A ladder of bounds on the lowest ¹Σg⁺, ³Σu⁺ and ¹Σu⁺ levels of He₂H₂⁴⁺ (line, R = 0.8 bohr)

Two electrons move in the continuum around fixed nuclei: H(1), He(1), He(2) and H(2) lie on a line in that order, with spacing R, where R = 0.8. In atomic units Ĥ = h₁ + h₂ + 1/r₁₂, with h = −∇²/2 − 1/r_H(1) − 2/r_He(1) − 2/r_He(2) − 1/r_H(2). Energies omit the nuclear repulsion, 2·2/0.8 + 4/0.8 + 2·2/1.6 + 1/2.4 ≈ 12.917. The point group is D∞h, of whose rotations about the z axis only multiples of 45° are used to sort the states. In each of the sectors ¹Σg⁺ (totally symmetric), ³Σu⁺ (transforming like z) and ¹Σu⁺, the levels are E₀ ≤ E₁ ≤ …, with each multiplet counted once. Enclose E₀.

Bounds are rounded outwards (lower ones and ρ down, upper ones up). Percentage gaps come from the printed numbers.

The simplest bound unites the centres. With the hydrogen-like g_A = −∇²/2 − 6/r_A, h = (1/6)g_H(1) + (1/3)g_He(1) + (1/3)g_He(2) + (1/6)g_H(2), so dropping the repulsion and filling each g's shells gives at least −36 for singlets (1s²) and −22.5 for triplets (1s 2s). The states of h below −0.84 are counted by the eigenvalues above 1 of its Birman–Schwinger kernel. Expanding that in 2024 Sturmians, with a bound on the rest, shows that eigenvalue number 31 is at most 0.978, so there are only 30: 6×σg + 4×σu + 4×πu + 2×πg + 2×δg + δu + φu. Gaussian orbitals |i⟩ approximate those, and σu + 2×σg + πg + πu more allow for correlation. Bounds on their residuals prove h ≥ Σ eᵢ|i⟩⟨i| − 0.84(1 − P), where P projects on all 37. These are the main ones used below, with their radius about the centre of charge, their mean inverse distance from each kind of centre (which shows where they sit) and their e:

orbital | √⟨r²⟩ | ⟨1/r_H(1)⟩ | ⟨1/r_He(1)⟩ | e
1σg | 0.703 | 0.90 | 1.93 | −6.628
1σu | 1.05 | 1.10 | 1.46 | −4.606
2σg | 1.64 | 0.93 | 0.88 | −2.939
3σg | 1.8 | 0.67 | 0.70 | −2.236
2σu | 2.2 | 0.64 | 0.78 | −2.085
3σu | 3.0 | 0.51 | 0.46 | −1.267
4σu | 3.9 | 0.35 | 0.39 | −1.132

¹Σg⁺ has 8·9/2 (σg⊗σg) + 5·6/2 (σu⊗σu) + 5·6/2 (πu⊗πu) + 3·4/2 (πg⊗πg) + 2·3/2 (δg⊗δg) + 1·2/2 (δu⊗δu) + 1·2/2 (φu⊗φu) = 77 configurations. ³Σu⁺ has 8·5 (σg⊗σu) + 5·3 (πu⊗πg) + 2·1 (δg⊗δu) = 57 configurations. ¹Σu⁺ has 8·5 (σg⊗σu) + 5·3 (πu⊗πg) + 2·1 (δg⊗δu) = 57 configurations. Without repulsion a configuration has its bare energy, the sum of its e. A state with an electron outside P is only known to lie above −6.628 − 0.84 = −7.468, a ceiling on every bound from these orbitals. Bazley's projection restores part of the repulsion: by Cauchy–Schwarz, 1/r₁₂ is at least the operator that is (Q r₁₂ Q)⁻¹ on a set Q of configurations and 0 elsewhere, so that replacement lowers every level.

Alone in Q, a configuration is lifted by 1/⟨r₁₂⟩, which is less than its true ⟨1/r₁₂⟩, while the others stay at their bare energies. The lowest few are:

sector | configuration | bare | ⟨r₁₂⟩ | bare + 1/⟨r₁₂⟩ | ⟨1/r₁₂⟩
¹Σg⁺ | (1σg)² | −6.628 − 6.628 = −13.256 | 0.9016 | −12.15 | 1.47
¹Σg⁺ | 1σg 2σg | −6.628 − 2.939 = −9.567 | 1.612 | −8.95 | 0.897
¹Σg⁺ | (1σu)² | −4.606 − 4.606 = −9.212 | 1.325 | −8.46 | 1.07
¹Σg⁺ | 1σg 3σg | −6.628 − 2.236 = −8.864 | 1.819 | −8.31 | 0.690
³Σu⁺ | 1σg 1σu | −6.628 − 4.606 = −11.234 | 1.356 | −10.50 | 0.854
³Σu⁺ | 1σg 2σu | −6.628 − 2.085 = −8.713 | 2.132 | −8.24 | 0.581
³Σu⁺ | 1σg 3σu | −6.628 − 1.267 = −7.895 | 2.826 | −7.54 | 0.432
³Σu⁺ | 1σg 4σu | −6.628 − 1.132 = −7.760 | 3.708 | −7.49 | 0.341
¹Σu⁺ | 1σg 1σu | −6.628 − 4.606 = −11.234 | 0.9434 | −10.17 | 1.44
¹Σu⁺ | 1σg 2σu | −6.628 − 2.085 = −8.713 | 2.107 | −8.24 | 0.708
¹Σu⁺ | 1σg 3σu | −6.628 − 1.267 = −7.895 | 2.823 | −7.54 | 0.450
¹Σu⁺ | 1σg 4σu | −6.628 − 1.132 = −7.760 | 3.703 | −7.49 | 0.370

With Q made of all configurations of the lowest orbitals (44 s in all), each sector's first two levels are bounded as follows:

orbitals | size of Q in ¹Σg⁺ | E₀ ≥ | E₁ ≥ | size of Q in ³Σu⁺ | E₀ ≥ | E₁ ≥ | size of Q in ¹Σu⁺ | E₀ ≥ | E₁ ≥
1 | 1 | −12.147 | −9.567 | 0 | −11.234 | −8.713 | 0 | −11.234 | −8.713
2 | 2 | −12.115 | −9.567 | 1 | −10.497 | −8.713 | 1 | −10.174 | −8.713
4 | 3 | −12.105 | −9.567 | 1 | −10.497 | −8.713 | 1 | −10.174 | −8.713
5 | 5 | −12.069 | −8.909 | 2 | −10.470 | −8.713 | 2 | −10.172 | −8.713
7 | 10 | −12.058 | −8.896 | 6 | −10.455 | −8.229 | 6 | −10.117 | −8.189
13 | 14 | −12.054 | −8.895 | 8 | −10.454 | −8.228 | 8 | −10.111 | −8.188
18 | 29 | −12.045 | −8.872 | 18 | −10.448 | −8.220 | 18 | −10.103 | −8.180
30 | 49 | −12.038 | −8.864 | 34 | −10.445 | −8.209 | 34 | −10.094 | −8.166
32 | 61 | −12.027 | −8.849 | 45 | −10.434 | −8.189 | 45 | −10.050 | −8.131
37 | 77 | −11.971 | −8.807 | 57 | −10.422 | −8.185 | 57 | −10.023 | −8.124

For a normalized ψ of K symmetrized correlated Gaussians, λ = ⟨Ĥ⟩ is an upper bound and r = (Ĥ − λ)ψ is the residual. If λ < ρ ≤ E₁, then (Ĥ − E₀)(Ĥ − ρ) ≥ 0, which gives Temple's E₀ ≥ λ − ‖r‖²/(ρ − λ). Even with half its kinetic energy, h is certified to stay above −9.1. So with T the electrons' kinetic energy and any s > 0, Ĥ + c ≥ (T + s)/2 for c = 18.2 + s/2. Dividing the product by Ĥ + c discounts the residual's short wavelengths, and gives the weighted bound E₀ ≥ λ − μ(ρ + c)/(ρ − λ) for a certified μ ≥ 2⟨r|(T + s)⁻¹|r⟩. Both norms are rounded up far enough to cover the rounding of λ.

¹Σg⁺ has ρ = −8.807, s = 5 and c = 20.7:

K | λ | ‖r‖² | μ | Temple's bound | weighted bound | seconds
4 | −11.833 | 9.37 | 0.113 | −14.93 | −12.278 | 0.3
8 | −11.873 | 5.72 | 0.0389 | −13.74 | −12.024 | 0.6
16 | −11.8881 | 3.13 | 0.00857 | −12.91 | −11.9212 | 1.3
32 | −11.89136 | 1.33 | 0.00117 | −12.323 | −11.89588 | 3.0
64 | −11.891761 | 0.542 | 0.000108 | −12.068 | −11.892178 | 8.4
128 | −11.8917964 | 0.186 | 8.63×10⁻⁶ | −11.9521 | −11.8918297 | 27
256 | −11.89179902 | 0.0998 | 1.00×10⁻⁶ | −11.9242 | −11.89180288 | 100

In the last row ρ − λ = 3.08479902, so the weighted bound subtracts 1.00×10⁻⁶·11.893/3.08479902 ≤ 0.00000386.

³Σu⁺ has ρ = −8.185, s = 5 and c = 20.7:

K | λ | ‖r‖² | μ | Temple's bound | weighted bound | seconds
4 | −10.314 | 8.36 | 0.156 | −14.25 | −11.232 | 0.2
8 | −10.382 | 5.85 | 0.0425 | −13.05 | −10.625 | 0.5
16 | −10.3980 | 2.88 | 0.00973 | −11.70 | −10.4531 | 1.2
32 | −10.40157 | 1.36 | 0.00143 | −11.016 | −10.40965 | 2.6
64 | −10.402099 | 0.574 | 0.000131 | −10.661 | −10.402839 | 7.9
128 | −10.4021423 | 0.158 | 1.66×10⁻⁵ | −10.4735 | −10.4022361 | 22
256 | −10.40214809 | 0.0949 | 1.71×10⁻⁶ | −10.4450 | −10.40215775 | 96

In the last row ρ − λ = 2.21714809, so the weighted bound subtracts 1.71×10⁻⁶·12.515/2.21714809 ≤ 0.00000966.

¹Σu⁺ has ρ = −8.124, s = 5 and c = 20.7:

K | λ | ‖r‖² | μ | Temple's bound | weighted bound | seconds
4 | −9.823 | 10.7 | 0.211 | −16.13 | −11.385 | 0.2
8 | −9.896 | 6.95 | 0.0657 | −13.82 | −10.363 | 0.5
16 | −9.922 | 3.79 | 0.0151 | −12.03 | −10.028 | 1.2
32 | −9.9287 | 1.60 | 0.00227 | −10.816 | −9.9446 | 2.8
64 | −9.92955 | 0.650 | 0.000235 | −10.290 | −9.93119 | 8.0
128 | −9.929640 | 0.252 | 1.92×10⁻⁵ | −10.070 | −9.929774 | 27
256 | −9.9296465 | 0.107 | 2.46×10⁻⁶ | −9.9890 | −9.9296637 | 100

In the last row ρ − λ = 1.8056465, so the weighted bound subtracts 2.46×10⁻⁶·12.576/1.8056465 ≤ 0.0000172.

Here are the lower bounds together. In brackets is each one's gap to the best upper bound, relative to the ionization energy (the ion's ground energy, from a separate trial function, less this level's upper bound: −6.626 + 11.891 = 5.265 for ¹Σg⁺, −6.626 + 10.402 = 3.776 for ³Σu⁺, −6.626 + 9.929 = 3.303 for ¹Σu⁺).

method | ¹Σg⁺ | ³Σu⁺ | ¹Σu⁺
united centres | −36 (458%) | −22.5 (320%) | −36 (789%)
bare | −13.256 (26%) | −11.234 (22%) | −11.234 (39%)
Bazley, one configuration | −12.147 (4.8%) | −10.497 (2.5%) | −10.174 (7.4%)
Bazley, 37 orbitals | −11.971 (1.5%) | −10.422 (0.53%) | −10.023 (2.8%)
Temple | −11.9242 (0.62%) | −10.4450 (1.1%) | −9.9890 (1.8%)
weighted | −11.89180288 (0.000073%) | −10.40215775 (0.00026%) | −9.9296637 (0.00052%)
E₀ ∈ | [−11.89180288, −11.89179902] | [−10.40215775, −10.40214809] | [−9.9296637, −9.9296465]

³Σu⁺ − ¹Σg⁺ is in [1.48964127, 1.48965479], and the first row whose bound on ³Σu⁺ proves that order is "bare". ¹Σu⁺ − ¹Σg⁺ is in [1.96213532, 1.96215638], and the first row whose bound on ¹Σu⁺ proves that order is "bare". Adding at least 12.916 for the centres puts ¹Σg⁺ above 1.024, at least 5.024 above separated ground-state He⁺ + He⁺ + H⁺ + H⁺ (−2 − 2 = −4). Adding at least 12.916 for the centres puts ³Σu⁺ above 2.513, at least 6.513 above separated ground-state He⁺ + He⁺ + H⁺ + H⁺. The lowest triplet is ³Σu⁺, as the same methods give ³Πu ≥ −8.966, ³Σg⁺ ≥ −8.913, ³Πg ≥ −8.056 and at least −7.870 in every other sector. The last trial functions have these means, which are not bounds (Σ runs over the electrons, and equivalent centres are averaged):

state | kinetic energy | r₁₂ | 1/r₁₂ | Σ1/r_H(1) | Σ1/r_He(1)
¹Σg⁺ | 5.154 | 1.02 | 1.261 | 1.813 | 3.670
³Σu⁺ | 5.879 | 1.44 | 0.802 | 2.008 | 3.267
¹Σu⁺ | 5.375 | 1.13 | 1.170 | 1.968 | 3.135